Choosing moments to bound the energy of a C₁₂H₁₂ non-Kekulé diradical with one hexagon in the Pariser–Parr–Pople model

The molecule is C₁₂H₁₂, with the SMILES [CH2]C(=C)c1cccc(C([CH2])=C)c1. Its 12 carbons, numbered in that order, have one π orbital each, and the 12 bonds are 1–2–3, 4–5–…–10, 2–4, 4–12, 8–12 and 9–11. The Hamiltonian is H = −t Σ hᵢⱼ + U Σ nᵢ↑nᵢ↓ + Σ Vᵢⱼ(nᵢ − 1)(nⱼ − 1), where hᵢⱼ = Σσ (c†ᵢσ cⱼσ + h.c.) hops along a bond. Here t = 2.4 eV and U = 11.26 eV. The geometry is idealized as flat, with bonds of 1.4 Å, regular rings, radial bonds from the rings and 120° angles in the chains; 1–2–4–5 and 7–8–9–11 are trans. The last sum has each pair of atoms once. At r Å apart, Vᵢⱼ is Ohno's form U/√(1 + (Ur/14.4)²) rounded to 0.01 eV, which at the shortest distances gives 7.59 eV at 1.40 Å, 5.25 eV at 2.425 Å and 4.68 eV at 2.80 Å.

E₀ is the lowest energy of this finite lattice model with 12 π electrons. Which of nine families of constraints raise a lower bound on it most?

Bounds are rounded outwards (lower ones down, upper ones up). Unless stated otherwise, gaps and percentages come from the printed numbers.

The Hückel levels are ±5.492, ±4.435, ±3.394, ±2.098, ±1.837 and 0 (twice) eV, so 12 free electrons leave an open shell, with two in the two orbitals at 0 eV, at a total of −34.51 eV. With the interaction, the best determinant found, with Sᶻ = 1, gives E₀ ≤ −23.553 eV, and a Lanczos vector of spin 1 over 853,776 determinants gives E₀ ≤ −24.923 eV. Their difference, 1.370 eV, serves as the correlation energy.

A ground state makes the matrix ⟨A†B⟩ positive semidefinite for A, B in any list of operators, and has ⟨A†(Σnᵢ − 12)⟩ = 0, so the least ⟨H⟩ under these conditions is a lower bound. The first list has 1, cᵢσ, nᵢ, nᵢ↑nᵢ↓, cᵢ↑cᵢ↓, the spins Sᵢ and their adjoints. Averaging over spin rotations, particle–hole conjugation and the symmetry (1↔11, 2↔9, 3↔10, 4↔8, 5↔7) leaves 169 unknown moments, and the bound is −34.511 eV, which up to rounding is no better than dropping the interaction. No state has the optimal moments found. They make atom 2 empty, single and double with probabilities p₀ = 0.000, p₁ = 1.000 and p₂ = 0.000, for which Cauchy–Schwarz limits √(⟨h₁₂⟩² + ⟨h₂₃⟩² + ⟨h₂₄⟩²) to √(8p₁)(√p₀ + √p₂) = 0.00, yet they have √(1.323² + 1.323² + 0.699²) = 2.00.

At atom 2 the equations of motion are
  [c₂↑, H] = −2.4c₁↑ − 2.4c₃↑ − 2.4c₄↑ + 11.26n₂↓c₂↑ + φc₂↑,
  [n₂↓c₂↑, H] = 11.26n₂↓c₂↑ + φn₂↓c₂↑ − 2.4(n₂↓c₁↑ − S⁻₂c₁↓ + c†₁↓c₂↑c₂↓) − 2.4(n₂↓c₃↑ − S⁻₂c₃↓ + c†₃↓c₂↑c₂↓) − 2.4(n₂↓c₄↑ − S⁻₂c₄↓ + c†₄↓c₂↑c₂↓),
where φ = 7.59(n₁ − 1) + 7.59(n₃ − 1) + 7.59(n₄ − 1) + 5.25(n₅ − 1) + … is the potential of the other atoms.
They suggest some of these nine candidates, each taken together with adjoints, spin-rotated images and i ↔ j:
- Hubbard operators: nᵢ↓cᵢ↑ on the 12 atoms
- bond hops: c†ᵢσ cⱼσ′ on the 12 bonds
- spin-dressed electrons: Sᶻᵢcⱼ↑ + S⁻ᵢcⱼ↓ on the 12 bonds
- charge-dressed electrons: nᵢcⱼ↑ on the 12 bonds
- spin-dressed Hubbard operators: Sᶻᵢ(nⱼ↓ − ½)cⱼ↑ + S⁻ᵢ(nⱼ↑ − ½)cⱼ↓ on the 12 bonds
- distant spin dressings: Sᶻᵢcₖ↑ + S⁻ᵢcₖ↓ on the 16 pairs i, k two bonds apart
- distant charge dressings: nᵢcₖ↑ on the 16 pairs i, k two bonds apart
- three-site operators: the spin-½ parts of c†cc, one factor per atom, on the 16 connected triples
- stationarity conditions: ⟨[H, A†B]⟩ = 0, true of any eigenstate, for A and B of the form cᵢ↑ or nᵢ↓cᵢ↑

Each round tries every candidate left. The table gives the share of the remaining gap that it closes, and the best is kept. A row ends when its family is kept, and too large means over 3500 moments. Nothing tried in round 6 reaches 2%, so we stop there. Figures for sets whose bounds aren't printed use unrounded values.

candidate | round 1 | round 2 | round 3 | round 4 | round 5 | round 6
Hubbard operators | 50% | 10% | 12% | 33%
bond hops | 80%
spin-dressed electrons | 0% | 24%
charge-dressed electrons | 39% | 8% | 11% | 25% | 39%
spin-dressed Hubbard operators | 0% | 0% | 1% | 7% | 6% | too large
distant spin dressings | 0% | 1% | 0.2% | 9% | 24% | too large
distant charge dressings | 0% | 0.1% | 5% | 13% | 16% | too large
three-site operators | 0% | 12% | 29%
stationarity conditions | 0% | 0% | 0% | 0% | 0% | 0%

round | added | moments | largest block | seconds for the kept set | E₀ ≥ | gap/correlation energy
1 | bond hops | 364 | 14 | 0.3 | −26.888 | 143%
2 | spin-dressed electrons | 480 | 19 | 0.3 | −26.411 | 109%
3 | three-site operators | 1916 | 67 | 9.4 | −25.974 | 77%
4 | Hubbard operators | 2201 | 74 | 12 | −25.631 | 52%
5 | charge-dressed electrons | 2818 | 86 | 22 | −25.355 | 32%

The spin-dressed electrons work together with the bond hops: they raise the bound by under 0.001 eV in round 1, but by 0.477 eV in round 2. Once the bond hops are in, the gain from Hubbard operators falls from 4.814 eV to 0.200 eV. Leaving one family out of the final set multiplies its gap by 2.8 (bond hops), 1.52 (spin-dressed electrons), 1.94 (three-site operators), 1.82 (Hubbard operators) and 1.64 (charge-dressed electrons).

Here are some uncertified moments of the optima found, beside the symmetry-averaged trial state's. Some spin correlations are left out.

moment | round 1 | round 2 | round 5 | trial state
⟨n₁↑n₁↓⟩ | 0.111 | 0.108 | 0.110 | 0.112
⟨n₂↑n₂↓⟩ | 0.189 | 0.210 | 0.200 | 0.199
⟨n₃↑n₃↓⟩ | 0.111 | 0.108 | 0.109 | 0.112
⟨n₄↑n₄↓⟩ | 0.192 | 0.204 | 0.204 | 0.210
⟨n₅↑n₅↓⟩ | 0.178 | 0.186 | 0.187 | 0.200
⟨h₁₂⟩ | 1.287 | 1.251 | 1.241 | 1.256
⟨h₂₃⟩ | 1.290 | 1.254 | 1.239 | 1.255
⟨h₂₄⟩ | 0.815 | 0.767 | 0.675 | 0.598
⟨h₄₅⟩ | 1.216 | 1.207 | 1.181 | 1.214
⟨h₄,₁₂⟩ | 1.239 | 1.221 | 1.215 | 1.232
⟨S₁·S₂⟩ | – | −0.237 | −0.258 | −0.264
⟨S₂·S₃⟩ | – | −0.237 | −0.258 | −0.264
⟨S₂·S₄⟩ | – | −0.068 | −0.077 | −0.051
⟨S₄·S₅⟩ | – | −0.187 | −0.202 | −0.200

The mean occupations per one-electron orbital, each rounded on its own, are:

level | round 1 | round 2 | round 5 | trial state
−5.492 | 1.995 | 1.980 | 1.980 | 1.980
−4.435 | 1.996 | 1.976 | 1.962 | 1.954
−3.394 | 1.987 | 1.965 | 1.947 | 1.947
−2.098 | 1.989 | 1.965 | 1.903 | 1.921
−1.837 | 1.996 | 1.960 | 1.881 | 1.907
0.000 | 1.000 | 1.000 | 1.000 | 1.000
1.837 | 0.004 | 0.040 | 0.119 | 0.094
2.098 | 0.011 | 0.035 | 0.097 | 0.078
3.394 | 0.013 | 0.035 | 0.053 | 0.053
4.435 | 0.004 | 0.024 | 0.038 | 0.046
5.492 | 0.005 | 0.020 | 0.020 | 0.020

With the multipliers checked in interval arithmetic, the families kept give −25.355 ≤ E₀ ≤ −24.923 eV. For the plain Hubbard model on the same graph, in units of t, here is the bracket with the first list and Hubbard operators, and the share of it that one more family closes.

model | Hubbard, U = 1t | Hubbard, U = 2t | Hubbard, U = 4t
E₀ ≤ | −11.843 | −9.731 | −6.690
E₀ ≥ | −12.134 | −10.356 | −7.836
bond hops | 3% | 8% | 9%
spin-dressed electrons | 66% | 61% | 56%
charge-dressed electrons | 16% | 19% | 19%
spin-dressed Hubbard operators | 14% | 20% | 28%
distant spin dressings | 64% | 50% | 32%
distant charge dressings | 26% | 14% | 6%
three-site operators | 12% | 14% | 14%
stationarity conditions | 0% | 0% | 0%